Handy–Bessis bounds for a superconducting island with Josephson energy −12 cos φ − 12 cos 2φ

A superconducting island has H = 4n² + V in units of its charging energy e²/2C, with V = −12 cos φ − 12 cos 2φ. The phase φ has period 2π, and n = −i d/dφ counts Cooper pairs, with no cut-off. V has a local minimum of −24.0 at φ = 0; a local minimum of 0 at φ = π; local maxima of 13.5 at φ ≈ ±1.82. Bound the lowest level, E₀.

Bounds, including derived ones, are rounded outwards (lower ones down, upper ones up). Widths come from the printed numbers.

The lowest state has no node, so cₜ = ∫ψ cos tφ dφ are the moments of a positive measure. For a test function h, (H − E)h = R with
  R = −4h″ + (−12 cos φ − 12 cos 2φ − E)h.
At E = E₀, ∫Rψ dφ = 0. Taking h = cos tφ gives
  −6cₜ₊₂ − 6cₜ₊₁ + [4t² − E]cₜ − 6cₜ₋₁ − 6cₜ₋₂ = 0
With c₀ = 1, in terms of E and c₁,
  c₂ = (−E − 12c₁)/12
  c₃ = (−12 + E + 8c₁ − 2Ec₁)/12
  c₄ = (−22E + E² − 312c₁ + 24Ec₁)/72
  c₅ = (−216 + 38E − E² + 300c₁ − 52Ec₁ + E²c₁)/36
  c₆ = (3024 − 1864E + 98E² − E³ − 23424c₁ + 2544Ec₁ − 36E²c₁)/432

Their Toeplitz matrix must be positive. Where that fails, some h has R > 0, which the integral above forbids at E₀. At E = −18,
  h = 1.9 − cos φ + cos 2φ
  h″ = cos φ − 4 cos 2φ
  R = 34.2 − 44.8 cos φ + 17.2 cos 2φ − 6 cos 4φ
R is positive, with minimum 0.60 at φ = 0. As h > 0 too, the local energy E + R/h exceeds E, and E₀ > −18 (Barta).
At E = −14,
  h = 153.2 + 216 cos φ + 120 cos 2φ + 40 cos 3φ + 14 cos 4φ + 2 cos 5φ + cos 6φ
  h″ = −216 cos φ − 480 cos 2φ − 360 cos 3φ − 224 cos 4φ − 50 cos 5φ − 36 cos 6φ
  R = 128.8 − 206.4 cos φ + 141.6 cos 2φ − 112 cos 3φ + 114 cos 4φ − 102 cos 5φ + 62 cos 6φ − 18 cos 7φ − 6 cos 8φ
R is positive, with minimum 0.91 at φ ≈ ±0.738. Also h > 0, so E₀ > −14.
At E = −13.2,
  h = −2.6 − 16 cos φ − 4 cos 2φ − 2 cos 3φ − cos 4φ
  h″ = 16 cos φ + 16 cos 2φ + 18 cos 3φ + 16 cos 4φ
  R = 85.68 − 112 cos φ + 28.4 cos 2φ + 27.6 cos 3φ − 41.2 cos 4φ + 18 cos 5φ + 6 cos 6φ
R is positive, with minimum 1.2 at φ ≈ ±0.455. Here h changes sign at φ ≈ ±1.53. Kept only where h < 0, so that hR < 0, the test function is a trial state of energy below E, so E₀ < −13.2.
At E = −13.93,
  h = −134.6 − 231 cos φ − 108 cos 2φ − 42 cos 3φ − 13 cos 4φ − 2 cos 5φ − cos 6φ
  h″ = 231 cos φ + 432 cos 2φ + 378 cos 3φ + 208 cos 4φ + 50 cos 5φ + 36 cos 6φ
  R = 159.022 − 240.63 cos φ + 98.76 cos 2φ + 26.94 cos 3φ − 95.09 cos 4φ + 108.14 cos 5φ − 67.93 cos 6φ + 18 cos 7φ + 6 cos 8φ
R is positive, with minimum 0.87 at φ ≈ ±0.397. Here h changes sign at φ ≈ ±2.11, so E₀ < −13.93.
The table has the best bounds found as more moments are used, each with an exactly checked h. Diagonalization guides the search for E. The interval's width is relative to the first excitation energy, E₁ − E₀ ≈ 17.7.

moments up to | largest parity block | E₀ | width | seconds
harmonic 2 | 2 | [−24.1, 13.7] | 2.1 | 0.02
harmonic 4 | 3 | [−17.1, 4.2] | 1.2 | 0.02
harmonic 6 | 4 | [−14.42, −13.4] | 0.058 | 0.02
harmonic 8 | 5 | [−13.992, −13.939] | 0.0030 | 0.03
harmonic 10 | 6 | [−13.9668, −13.9651] | 9.6×10⁻⁵ | 0.03
harmonic 12 | 7 | [−13.965973, −13.965943] | 1.7×10⁻⁶ | 0.05
harmonic 14 | 8 | [−13.9659580, −13.9659576] | 2.3×10⁻⁸ | 0.05

Perturbation theory about the free island multiplies its lowest state by 1 + h₁ + h₂ + …, with
  h₁ = 3 cos φ + 0.75 cos 2φ
  h₂ = (720 cos φ + 144 cos 2φ + 80 cos 3φ + 9 cos 4φ)/128
Its partial sums, of the terms as rounded, compare with the best bounds on E₀ as follows.

order | energy term | sum | (sum − nearer bound)/(E₁ − E₀)
0 and 1 | 0 | 0 | 0.79
2 | −22.5 | −22.50 | −0.48
3 | −40.5 | −63.00 | −2.8
4 | 13815/512 ≈ 26.98 | −36.02 | −1.2
5 | 110943/256 ≈ 433.37 | 397.35 | 23

Let E* be the lowest level for V = −12 cos φ − 6 cos 2φ. With test functions h,
  R = −4h″ + (−12 cos φ − 6 cos 2φ − E)h
  −3cₜ₊₂ − 6cₜ₊₁ + [4t² − E]cₜ − 6cₜ₋₁ − 3cₜ₋₂ = 0
  c₂ = (−E − 12c₁)/6
  c₃ = (−6 + E + 13c₁ − Ec₁)/3
  c₄ = (54 − 28E + E² − 384c₁ + 24Ec₁)/18
At E = −10.6,
  h = 17.8 + 19.4 cos φ + 10 cos 2φ + 2 cos 3φ + cos 4φ
  h″ = −19.4 cos φ − 40 cos 2φ − 18 cos 3φ − 16 cos 4φ
  R = 42.28 − 54.56 cos φ + 27.8 cos 2φ − 31 cos 3φ + 32.6 cos 4φ − 12 cos 5φ − 3 cos 6φ
R is positive, with minimum 1.1 at φ ≈ ±0.847. Also h > 0, so E* > −10.6.
At E = −10,
  h = −14.7 − 28 cos φ − 10 cos 2φ − 3 cos 3φ − cos 4φ
  h″ = 28 cos φ + 40 cos 2φ + 27 cos 3φ + 16 cos 4φ
  R = 51 − 62.6 cos φ + 17.2 cos 2φ + 12 cos 3φ − 26 cos 4φ + 15 cos 5φ + 3 cos 6φ
R is positive, with minimum 1.7 at φ ≈ ±0.448. Here h changes sign at φ ≈ ±1.94, so E* < −10.
Moments up to harmonic 14 put E* in [−10.3224355, −10.3224353], and E* − E₀ in [3.6435221, 3.6435227].